The best order of 5 unequal ions in a linear harmonic trap

5 classical particles move on the x axis: 1 of kind A (charge q = 1, trap energy 0.5x²), 1 of kind B (charge q = 3, trap energy 1.5x²) and 3 of kind C (charge q = 9, trap energy 4.5x²). A pair at distance r adds qq′/r. Find the order in the ground state, and enclose its energy E₀.

Bounds, including the cost of other orders, are rounded outwards (lower ones down, upper ones up), and the closest rival's energy down and its slack up. Percentages come from the printed bounds.

Clusters first. Write each trap energy as kx²/2. The k total 31, so Lagrange's identity bounds the trap energy below by Σ_pairs kk′r²/62, and each pair can be minimized alone.
pair | number | energy | best r | minimum
AB | 1 | (3/62)r² + 3/r | 3.141 | 1.4325
AC | 3 | (9/62)r² + 9/r | 3.141 | 4.2975
BC | 3 | (27/62)r² + 27/r | 3.141 | 12.8924
CC | 3 | (81/62)r² + 81/r | 3.141 | 38.6773
So E₀ ≥ 169.03. The sum of a triple's three such pair energies has the minimum (certified as below) ACB 19.408 (×3), ACC 49.207 (×3), BCC 69.823 (×3), CCC 129.459 (×1). Each pair lies in 3 triples, and dividing the total by 3 gives E₀ ≥ 181.59. The 5 clusters of 4, divided by 3, give 192.11.

In a fixed order each pair energy is convex in x′ − x, so it lies above its tangent at trial positions, a constant force qq′/r². The particles then decouple. With G the net force on one from the others, minimizing kx²/2 − Gx gives E ≥ E_trial − Σ (kx − G)²/(2k) for that whole order. Take ACCCB at −4, −2.3, −0.2, 1.8, 3.6. For each later particle, a row gives the distance, the pair energy and the force on that particle.
A₁ | 1.7, 5.294, 3.114 | 3.8, 2.368, 0.623 | 5.8, 1.552, 0.268 | 7.6, 0.395, 0.052
C₂ | 2.1, 38.571, 18.367 | 4.1, 19.756, 4.819 | 5.9, 4.576, 0.776
C₃ | 2, 40.5, 20.25 | 3.8, 7.105, 1.87
C₄ | 1.8, 15, 8.333
particle | G | kx | slack
A₁ | −4.057 | −4 | 0.0016
C₂ | −20.848 | −20.7 | 0.0012
C₃ | −3.13 | −1.8 | 0.098
C₄ | 17.004 | 16.2 | 0.036
B₅ | 11.031 | 10.8 | 0.0089
The rows' pair energies sum to 9.609 + 62.903 + 47.605 + 15, and the trap adds 66.005. The minimum for ACCCB is therefore in [200.97, 201.13].

trial for ACCCB | lower | upper | gap/E₀
equal spacing 1.9 from −4, matched to the equilibrium | 197.1 | 202.2 | 2.5%
equilibrium rounded to 0.1 | 200.97 | 201.13 | 0.080%
equilibrium rounded to 0.01 | 201.0906 | 201.0933 | 0.0013%
equilibrium rounded to 0.001 | 201.092603 | 201.092632 | 1.4×10⁻⁵%
Measured from the final upper bound, the cluster bounds leave 16%, 9.7% and 4.5%.

The closest rival, ABCCC, taken at −4.3, −3.2, −1.5, 0.5, 2.6, has the unbalanced forces 0.093, −0.038, −1.078, −0.254, 0.778, so it can't go below its energy less its slack, 202.058 − 0.107 = 201.951. Certifying all 10 orders (up to reflection) at their equilibria, in interval arithmetic, took 0.02 s.
rank | order | spacings | E, at least
1 | ACCCB | 1.71, 2.09, 2.04, 1.81 | 201.092626
2 | ABCCC | 1.08, 1.69, 2.02, 2.13 | 202.029
3 | BACCC | 0.91, 1.30, 2.02, 2.13 | 202.56
4 | BCCAC | 1.81, 2.03, 1.20, 1.25 | 203.06
5 | BCACC | 1.80, 1.19, 1.17, 2.12 | 203.29
6 | ACCBC | 1.70, 2.07, 1.45, 1.52 | 204.14
7 | ACBCC | 1.69, 1.49, 1.44, 2.11 | 204.28
8 | CACBC | 1.24, 1.19, 1.44, 1.52 | 206.15
9 | CABCC | 1.16, 0.72, 1.40, 2.10 | 206.80
10 | CBACC | 1.48, 0.71, 1.09, 2.10 | 206.89
The first equilibrium's energy is at most 201.092627. So 201.092626 ≤ E₀ ≤ 201.092627, and the ground state is ACCCB. Any inequivalent order costs at least 0.93 more, about 0.46% of E₀.